A stack of three layers of electrons

Fermions with the Coulomb interaction fill parallel planes, each with density 1/(πr_s²) and a neutralizing background in that plane, with no tunnelling. In Hartree units, we bound the ground-state energy per particle, ε, for d = 15, 30 and 100.

Layer | Height z | Charge | r_s | Flavours | Principal masses
1 | 0 | −1 | 40 | 4 | 1, 5
2 | d | −1 | 30 | 2 | 5, 45
3 | 3d | −1 | 60 | 4 | 1, 2

Bounds on ε are rounded outwards (lower ones down, upper ones up). Gaps and the trial's gain come from the printed numbers.

A layer with ν flavours has kinetic energy at least t = 1/(ν m r_s²), and its Fermi sea has the exchange energy −8/(3π√ν r_s), with m the masses' geometric mean and exchange reduced by the ellipse. From above, each layer is independently a sea, a polarized sea or a crystal (a polarized determinant of Gaussians on a triangular lattice). Let x be its share of the particles.

Layer | Share x | t | Exchange | Best state | Kinetic | Potential
1 | 9/29 | 0.0000699 | −0.0102 | crystal | 0.00143 | −0.02627
2 | 16/29 | 0.0000370 | −0.0186 | crystal | 0.000890 | −0.03592
3 | 4/29 | 0.0000491 | −0.00702 | crystal | 0.000939 | −0.01766
So Σxt = 0.000049 and ε ≤ −0.0293.

From below (Onsager, Lieb–Narnhofer), smear each charge of layer i, and its background, over a ball of radius Rᵢ, and let zᵢⱼ be the layers' distances. By Newton's theorem that can only lower repulsion. The smeared energy is positive, once the self-energies 3x/(5R) are added. A sheet's potential is −2πn|z|, so unsmearing the backgrounds costs xᵢ⟨|zᵢⱼ + h − h′| − zᵢⱼ⟩/r_s,j² for each ordered pair of layers, h and h′ being heights in their balls. Within a layer that's 18xR/(35r_s²). For hollow shells 3/5 and 18/35 become 1/2 and 2/3.

d = 15 | 1 | 2 | 3
R | 28 | 27 | 39
R/r_s | 0.70 | 0.90 | 0.65
self-energy | 0.006650 | 0.012261 | 0.002122
own background | 0.002793 | 0.008512 | 0.000768
The overlap 1–2 (28 + 27 > 15) costs 0.002620, 2–3 (27 + 39 > 30) costs 0.000409 and 1–3 (28 + 39 > 45) costs 0.000022. So ε ≥ 0.000049 − 0.021033 − 0.012073 − 0.003051, which certifies −0.0362.

d = 30 | 1 | 2 | 3
R | 34 | 30 | 57
R/r_s | 0.85 | 1.0 | 0.95
self-energy | 0.005477 | 0.011034 | 0.001452
own background | 0.003392 | 0.009458 | 0.001123
The overlap 1–2 (34 + 30 > 30) costs 0.000758 and 2–3 (30 + 57 > 60) costs 0.000044. The remaining overlap 1–3 costs less than 0.000001. So ε ≥ 0.000049 − 0.017963 − 0.013973 − 0.000803, which certifies −0.0327.

d = 100 | 1 | 2 | 3
R | 43 | 32 | 65
R/r_s | 1.1 | 1.1 | 1.1
self-energy | 0.004330 | 0.010345 | 0.001273
own background | 0.004289 | 0.010089 | 0.001281
No two layers' balls overlap. So ε ≥ 0.000049 − 0.015948 − 0.015659, which certifies −0.0316.

ε ≥ | d = 15 | d = 30 | d = 100
equal shells | −0.0381 (R = 23) | −0.0348 (R = 26) | −0.0336 (R = 30)
unequal shells | −0.0378 | −0.0341 | −0.0329
unequal balls | −0.0362 | −0.0327 | −0.0316
best gap/0.0293, the trial's gain over Σxt | 24% | 12% | 7.8%